Casimir bounds for Fe₄Cr₃ as a six-armed star

Sites 1, 2, 3 are Cr³⁺ (s = 3/2); sites 4, 5, 6, 7 are Fe³⁺ (s = 5/2). H = Σ J Sᵢ·Sⱼ over 6 bonds (model values, cm⁻¹):
J = 20 on 1–2, 1–3, 1–4, 1–5, 1–6, 1–7
Bound E₀, the lowest of its 82,944 energies, by splitting H into solvable pieces.

Bounds are rounded outwards (lower ones down, upper ones up). Gaps come from the printed bounds.

If H is a sum of pieces, E₀ is at least the sum of their lowest eigenvalues. S(A) sums the spins on the sites A, so S(A)² = Σ s(s+1) + 2Σ Sᵢ·Sⱼ. Two such spins of sizes a and b, coupled to c (written a ⊗ b → c), have S(A)·S(B) = [c(c+1) − a(a+1) − b(b+1)]/2.

Minimizing each bond, E₀ ≥ −2×20×(3/2)×(3/2 + 1) − 4×20×(3/2)×(5/2 + 1) = −570. That would need S₁·S(2…7) = −2×3.75 − 4×5.25 = −28.5, below its minimum −21.

A star is a site with some of its neighbours. A linear program shares the couplings among stars:
  20 S₁·S(2…7) ≥ −20×(3/2)×(13 + 1) = −420
So E₀ ≥ −420.

Any state's mean energy bounds E₀ from above. A collinear state with 2…7 down satisfies every bond and gives −4×75 − 2×45 = −390. In a coupled state Sᵢ acts as gᵢS(A) (projection theorem), with g = 1 at first. Joining A to B adds the energy K times the product S(A)·S(B), where K = Σ J gᵢgⱼ over the bonds between them:
  Align S(2…7) to 13: g = 3/26 for s = 3/2 and 5/26 for s = 5/2.
  S₁ with S(2…7), 3/2 ⊗ 13 → 23/2: product (143.75 − 3.75 − 182)/2 = −21, K = 2×20×(3/26) + 4×20×(5/26) = 20, energy −420.
So E₀ ≤ −420, with S = 23/2.

method | certified E₀ | relative gap to −420.00
6 bonds | ≥ −570.00 | 36%
+ 57 stars | ≥ −420.00 | 0
SDP, ⟨O†O⟩ ≥ 0 for O linear in the spins (5 moments, <0.1 s) | ≥ −608.26 | 45%
SDP, O quadratic (31 moments, <0.1 s) | ≥ −420.001 | <0.001%
collinear | ≤ −390.00 | 7.1%
coupled | ≤ −420.00 | 0

The bounds meet: E₀ = −420 cm⁻¹ exactly, and the coupled state minimizes every piece of the last split at once.